Ising triangular-lattice fragment of four spins with a staggered mode

With Pauli matrices X, Y, Z, and no cut-off on the quanta, whose energy is the unit,
H = h + a†a + gV(a + a†), g = 0.6,
h = 0.25(Z₁ + Z₂ + Z₃ + Z₄) + 0.5(Z₁Z₂ + Z₂Z₃ + Z₂Z₄ + Z₃Z₄),
V = X₁ − X₂ + X₃ + X₄.
Enclose the lowest energy E.

Bounds, which may include a small safety margin, are rounded outwards (lower ones down, upper ones up). Gaps come from the printed numbers.

h has the lowest level −1.500. With |A|² = A†A, dropping |a + gV|² leaves h − 0.36V² ≥ −5.998, where
V² = 4 − 2(X₁X₂ − X₁X₃ − X₁X₄ + X₂X₃ + X₂X₄ − X₃X₄).
The bound ignores the commutators
C = [h, V] = 0.5i(Y₁ − Y₂ + Y₃ + Y₄) + i(Y₁Z₂ − Z₁Y₂ − Y₂Z₃ + Z₂Y₃ − Y₂Z₄ + Z₂Y₄ + Y₃Z₄ + Z₃Y₄),
D = [V, C] = −Z₁ − Z₂ − Z₃ − Z₄ − 4(Y₁Y₂ + Z₁Z₂ + Y₂Y₃ + Z₂Z₃ + Y₂Y₄ + Z₂Z₄ − Y₃Y₄ + Z₃Z₄),
C†C = 9 + Z₁ + 3Z₂ + 2(Z₃ + Z₄) − 2(X₁X₂ − Z₁Z₃ − Z₁Z₄ + X₂X₃ − Z₂Z₃ + X₂X₄ − Z₂Z₄ − X₃X₄ − Z₃Z₄) − 0.5Y₁Y₂ + 2.5(Y₁Y₃ + Y₁Y₄ − Y₂Y₃ − Y₂Y₄ + Y₃Y₄) − Y₁Y₂Z₃ − Z₁Y₂Y₃ − Y₁Y₂Z₄ − Z₁Y₂Y₄ + Y₁Y₃Z₄ + Y₁Z₃Y₄ + 2(Y₁Z₂Y₃ + Y₁Z₂Y₄ − Y₂Y₃Z₄ − Y₂Z₃Y₄ + Z₂Y₃Y₄) + 2(Y₁Z₂Y₃Z₄ + Y₁Z₂Z₃Y₄ − Z₁Y₂Y₃Z₄ − Z₁Y₂Z₃Y₄).

Eigenstates have ⟨[H, Va]⟩ = ⟨(C − V)a − gV²⟩ = 0. Adding cg times this and its adjoint turns the square into |a + g(1 − c)V − gcC|², and leaves h − g²[(1 + c²)V² − c(1 − c)D + c²C†C]. Its lowest level, a lower bound on E for any c, is at least −5.957 at c = 0.02, −5.942 at 0.03, −5.923 at 0.05, −5.960 at 0.1 and −6.117 at 0.15 (near the best of eleven values tried, 10 ms in all). For c = 0.05 the operator is
h − 0.3609V² + 0.0171D − 0.0009C†C = −1.4517 + 0.232Z₁ + 0.2302Z₂ + 0.2311(Z₃ + Z₄) + 0.7236(X₁X₂ + X₂X₃ + X₂X₄ − X₃X₄) − 0.06795Y₁Y₂ + 0.4316Z₁Z₂ − 0.7218(X₁X₃ + X₁X₄) − 0.00225(Y₁Y₃ + Y₁Y₄) − 0.0018(Z₁Z₃ + Z₁Z₄) − 0.06615(Y₂Y₃ + Y₂Y₄ − Y₃Y₄) + 0.4298(Z₂Z₃ + Z₂Z₄ + Z₃Z₄) + 0.0009(Y₁Y₂Z₃ + Z₁Y₂Y₃ + Y₁Y₂Z₄ + Z₁Y₂Y₄ − Y₁Y₃Z₄ − Y₁Z₃Y₄) − 0.0018(Y₁Z₂Y₃ + Y₁Z₂Y₄ − Y₂Y₃Z₄ − Y₂Z₃Y₄ + Z₂Y₃Y₄) − 0.0018(Y₁Z₂Y₃Z₄ + Y₁Z₂Z₃Y₄ − Z₁Y₂Y₃Z₄ − Z₁Y₂Z₃Y₄).

The adiabatic bound works with the coordinate q = (a + a†)/2 instead. The zero-point energy of an oscillator of frequency κ gives a†a ≥ (1 − κ²)q² − (1 − κ)/2, and what is left can be minimized at each q. The lowest level of h + 1.2qV is concave in q, so it lies above its chords, and its slope is at most 4.8 in size. At q = 0, ±0.4, …, ±2.8 it is at least −1.501, −2.403, −4.122, −5.964, −7.841, −9.733, −11.634, −13.539. With κ = 0.05 the worst piece is −0.228 − 4.7525q + 0.9975q² − 0.475, at q ≈ 2.382, so E ≥ −6.364. A finer and wider grid gives −6.363 at κ = 0.05, and a coherent state at q = 2.4 gives E ≤ −5.873.

Ritz gives −2.393 with 1 quantum, −3.385 with 2, −4.631 with 4, −5.632 with 8 and −5.87700 with 16. From below, E ≥ x if every 16×16 pivot Fₙ = h + n − x − (n + 1)g²VFₙ₊₁⁻¹V is positive, where a completed square shows Fₙ ≥ n/2 for large n. With that and Ritz at 43 quanta, E is in [−5.8776880, −5.8776878] (70 ms). Relative to the shift from h's level (≈ 4.38) the gaps are 2.7% (square), 1.0% (commutator) and 11% (adiabatic).

uncertified means | h | V² | D | C†C
lowest level at c = 0 | −0.42 | 15.50 | 6.59 | 10.67
at c = 0.05 | −0.33 | 15.71 | 4.91 | 10.35
Ritz state, with ⟨a†a⟩ ≈ 5.6 | −0.22 | 15.82 | 2.89 | 16.62

As g varies, with the lower bounds on the left:
g | square | commutator (c) | adiabatic (κ) | E | coherent state
0.15 | −1.599 | −1.574 (0.2) | −1.626 (0.75) | [−1.551, −1.550] | −1.499
0.3 | −2.068 | −1.989 (0.15) | −2.255 (0.2) | [−1.896, −1.895] | −1.807
0.45 | −3.595 | −3.494 (0.1) | −3.908 (0.1) | [−3.438, −3.437] | −3.424
0.6 | −5.998 | −5.923 (0.05) | −6.363 (0.05) | [−5.878, −5.877] | −5.873
0.9 | −13.083 | −13.036 (0.03) | −13.515 (0) | [−13.016, −13.015] | −13.005
1.2 | −23.114 | −23.083 (0.02) | −23.572 (0) | [−23.072, −23.071] | −23.069